Bazley's bounds for two anyons with statistics parameter 1/4 in a trap, with van der Waals repulsion

Two anyons in a plane gain the phase exp(iπα), α = 1/4, on exchange, and their wavefunction vanishes at contact. They have H = ½(p₁² + p₂² + r₁² + r₂²) + V in oscillator units, with V = 300/r⁶ at distance r. E is the lowest level with relative angular momentum −2 + α and an unexcited centre of mass.

Bounds are rounded outwards (lower ones down, upper ones up). Gaps come from the printed numbers.

Write the state as f(r) times the free r^(7/4) exp(−r²/4). On f, H = 15/4 + K + V, and means ⟨…⟩ have the weight r^(9/2) exp(−r²/2). Here Krᵏ = k rᵏ − k(k + 7/2) rᵏ⁻², so Kr² = −11 + 2r². ⟨Krᵏ⟩ = 0 gives ⟨r²⟩ = 11/2, ⟨r⁴⟩ = 165/4, ⟨r⁶⟩ = 3135/8, ⟨r⁸⟩ = 72105/16 and ⟨r¹⁰⟩ = 1946835/32.

K has eigenfunctions f₀ = 1 and f₁ = 1 − (2/11)r², at 0 and 2, and ⟨f₁²⟩ = ⟨1 − (4/11)r² + (4/121)r⁴⟩ = 1 − 2 + 15/11 = 4/11. If P projects on the first n, Schwarz's inequality gives Bazley's V ≥ P(PV⁻¹P)⁻¹P. K plus this smaller operator is an n × n matrix with all other levels untouched, so its levels are lower bounds. V⁻¹ = r⁶/300 needs
⟨f₀|r⁶|f₀⟩ = ⟨r⁶⟩ = 3135/8
⟨f₀|r⁶|f₁⟩ = ⟨r⁶ − (2/11)r⁸⟩ = 3135/8 − 6555/8 = −855/2
⟨f₁|r⁶|f₁⟩ = ⟨r⁶ − (4/11)r⁸ + (4/121)r¹⁰⟩ = 3135/8 − 6555/4 + 176985/88 = 16815/22.
Normalized, V⁻¹ ≈ [[1.306, −2.363], [−2.363, 7.006]], which is inverted before rounding.
n = 1 gives the level 300/(3135/8) ≈ 0.766 < 2, so E − 15/4 ≥ 0.765.
For n = 2, inverting and adding K gives [[1.9638, 0.6624], [0.6624, 2.3661]], with lowest eigenvalue 2.16495 − √(0.20115² + 0.6624²) ≈ 1.473 < 4, so E − 15/4 ≥ 1.472.

Against the weight's r^(9/2), ⟨r⁻⁶⟩ diverges, so first-order theory gives no upper bound. Here are the bounds on E − 15/4, with gaps relative to V's shift of this level, about 1.57.
n | lower | below the final upper bound
1 | 0.765 | 51%
2 | 1.472 | 6.1%
4 | 1.521 | 3.0%
8 | 1.5584 | 0.63%
16 | 1.56767 | 0.042%
32 | 1.568310 | 0.0010%
Inner projections and Rayleigh–Ritz on 24 powers of r, odd ones included and the trial ones starting at r (0.24 s), give 1.5683239 ≤ E − 15/4 ≤ 1.5683258. Altogether 5.3183239 ≤ E ≤ 5.3183258.